21 electrons with spin and two valleys in a two-dimensional parabolic dot

N = 21 electrons with spin and two valleys have H = Σ½(pᵢ² + rᵢ²) + ΣV(rᵢⱼ) on ℝ², in oscillator units, with V = 2/r for each of 210 pair distances r. E is the ground-state energy.

Bounds are rounded outwards (lower ones down, upper ones up), and the constants in the Onsager bound in the safe direction. Gaps come from the printed numbers.

Filling shells gives 4 × 1 + 8 × 2 + 9 × 3 = 47 for V = 0, of which 46 is internal. Keeping fractions x of the internal kinetic energy and y of the trap leaves 46√(xy).

Tangent: convexity in r² gives 1/r ≥ 3/(2 × 3.65) − r²/(2 × 3.65³). Over 210 pairs that uses 21 × 2/3.65³ = 0.86372 of the trap, so E ≥ 1 + 46√0.13628 + 630/3.65, at least 190.58.

Pairs: give them 0.9 of the kinetic energy and 0.99 of the trap, as 1.8p²/21 + 0.99r²/42 + 2/r each. Its levels are certified to be at least 0.9376 if even and 0.9449 if odd, and the Young diagram [4⁵,1] allows the most even pairs, (210 − 15)/2 = 97.5. So E ≥ 1 + 46√(0.1 × 0.01) + 97.5 × 0.9376 + 112.5 × 0.9449 ≥ 200.17. Giving them everything, as Hall and Post do, yields 200.37, which is better.

Onsager: centre a countercharge 21 on the centre of mass, ρ = 0, with surface density ∝ √(4.8² − ρ²). In the plane its potential is at least 15.75π(1 − ρ²/46.08)/4.8, and its self-energy is 132.3π/4.8. Spreading each electron on a sphere of radius 4.8/√63 costs at most √63/4.8. As field energy is positive, ΣV + 0.89483 × ½Σρᵢ² ≥ 2 × (129.885 − 34.726) up to rounding, so E ≥ 1 + 46√0.10517 + 190.318, at least 206.23.

From above, average the C(12, 9) determinants of least quanta at internal frequency Ω. By relative quanta q, with 1/r in units of √(πΩ/2):
q | pairs | ⟨1/r⟩ | product
0 | 2349/44 | 1 | 53.386
1 | 915/11 | 1/2 | 41.591
2 | 1611/44 | 1/2 | 18.307
3 | 675/22 | 3/8 | 11.506
4 | 135/22 | 3/8 | 2.301
The sum is 127.091, so the energy is 1 + 23(Ω + 1/Ω) + 318.570√Ω, and Ω = 0.26 gives E ≤ 257.89.

Relative to the shift 257.89 − 47, the gaps are 32% for the tangent, 27% for pairs and 24% for Onsager, so 206.23 ≤ E ≤ 257.89.

For other N:
N | free | tangent point | tangent bound | radius | Onsager | Ω | upper
10 | 16 | 2.9 | 53.91 | 3.85 | 52.24 | 0.3 | 72.75
20 | 44 | 3.6 | 175.57 | 4.75 | 188.80 | 0.27 | 237.52
22 | 50 | 3.7 | 206.05 | 4.85 | 224.26 | 0.26 | 278.91
42 | 130 | 4.55 | 611.13 | 5.95 | 712.48 | 0.23 | 831.75